An acceptor in a spherical valence band under uniaxial strain

The Luttinger parameters are γ₁ = 1 and γ₂ = γ₃ = 0.4. With spin-3/2 matrices J, in effective atomic units, H = p² − 0.4(p·J)² − 0.05J_z² − 1/r. Enclose E, the lowest level with F_z = L_z + J_z = 1/2 and odd parity, in the 3D continuum.

Bounds are rounded outwards (lower ones down, upper ones up). Gaps and percentages come from the printed numbers.

The bands' inverse masses are 0.2 and 1.8. At p = 0 the states J_z = 3/2, 1/2, −1/2, −3/2 have energies −0.1125, −0.0125, −0.0125 and −0.1125, so the lowest edge is E₀ = −0.1125. The kinetic energy is ½p·Gp for a 12×12 matrix G, whose symmetric choice has eigenvalues −0.6 (×4), 1.4 (×6) and 3 (×2). The momenta commute, so 0.8iε_abc J_c can be added to G_ab for free, which makes them 0.2 (×10) and 5 (×2).

The kinetic energy is at least 0.1p², and the sector's lowest Coulomb level has n = 2, so E ≥ −1/(2·0.2·2²) − 0.1125 ≥ −0.7375. From above, the trial function r e^(−λr) with nℓ, m, spin = 2p, −1, 3/2 has ⟨H⟩ = 0.58λ² − 0.5λ − 0.1125, and λ = 0.43 gives E ≤ −0.2202.

To prove E ≥ ε, show that H − ε has no negative eigenvalue. For a share t of the kinetic energy, write H − ε = [t(p² + λ²)/2 − 1/r] + W. The bracket is diagonal in the Sturmians, which are Coulomb functions with the common exponent λ and ⟨1/r⟩ = 1. Its entries are tλn − 1, with n = radial nodes + ℓ + 1, so only the first few are negative. W is a sum of squares ‖Xψ‖². Projecting each Xψ on a few Sturmians can only lower it, and leaves a finite matrix (Bazley–Fox).

Now every square is projected on n ≤ N + 1 and ℓ ≤ max ℓ + 1. The upper bound is Rayleigh–Ritz's on n ≤ N, with its own λ, and both are checked in interval arithmetic.
N | max ℓ | functions | λ | t | lower | upper | gap/binding | seconds, given λ
2 | 1 | 3 | 2.3 | 0.197 | −0.635 | −0.40 | 0.46 | 0.08
3 | 2 | 6 | 2.2 | 0.198 | −0.629 | −0.40 | 0.45 | 0.08
4 | 3 | 13 | 2.2 | 0.198 | −0.62638 | −0.6180 | 0.016 | 0.08
6 | 5 | 31 | 2.2 | 0.198 | −0.62563 | −0.6242 | 0.0028 | 0.1
8 | 6 | 53 | 2.2 | 0.198 | −0.625478 | −0.62522 | 5.0e-4 | 0.1
11 | 7 | 102 | 2.2 | 0.198 | −0.625421 | −0.625355 | 1.3e-4 | 0.2
15 | 8 | 162 | 2.2 | 0.198 | −0.6254045 | −0.6253916 | 2.5e-5 | 0.2
21 | 9 | 300 | 2.2 | 0.198 | −0.6253998 | −0.62539802 | 3.5e-6 | 0.4
29 | 11 | 524 | 2.2 | 0.198 | −0.62539876 | −0.62539840 | 7.0e-7 | 1
The binding energy obeys 0.51289840 ≤ E₀ − E ≤ 0.51289876, and relative gaps use its lower end. The earlier lower bound falls short of the best upper one by 22% (heaviest mass).

At N = 15 and ε = −0.6254045, W = ½p·(G − 0.198)p + diag(0.0337445, 0.1337445, 0.1337445, 0.0337445).

Keeping only the lowest angular momenta, at N = 15 and the same λ, with t searched afresh:
max ℓ | its weight in ψ at N = 29 (uncertified) | lower | upper
1 | 0.9271 | −0.634 | −0.40
3 | 0.0728 | −0.625411 | −0.62527
5 | 5.9e-5 | −0.6254045 | −0.6253915

The best Ritz function's moments (uncertified), with the first trial's in brackets, are ⟨1/r⟩ ≈ 1.14 (0.215), ⟨r⟩ ≈ 1.12 (5.81), ⟨p²⟩ ≈ 5.62 (0.185), ⟨J_z⟩ ≈ 0.404 (1.50) and ⟨J_z²⟩ ≈ 1.12 (2.25).

Varying the coefficient of J_z²:
coefficient of J_z² | E₀ | binding at least | at most
0 | 0 | 0.57116 | 0.57118
−0.025 | −0.05625 | 0.54158 | 0.54161
−0.05 | −0.1125 | 0.51289 | 0.51290
−0.1 | −0.225 | 0.45828 | 0.45831
−0.2 | −0.45 | 0.36148 | 0.36152

The sector's lowest level of H + gJ_z² is concave in g, and its slope is the mean ⟨J_z²⟩. So the chords between lower bounds at ±g and E ≤ −0.62539840 enclose that mean.
g | lower at g | lower at −g | mean ≥ | ≤
0.01 | −0.61426996 | −0.63667439 | 1.112 | 1.128
0.002 | −0.62316135 | −0.62764219 | 1.1185 | 1.1219
0.0002 | −0.62517475 | −0.62562298 | 1.1182 | 1.1229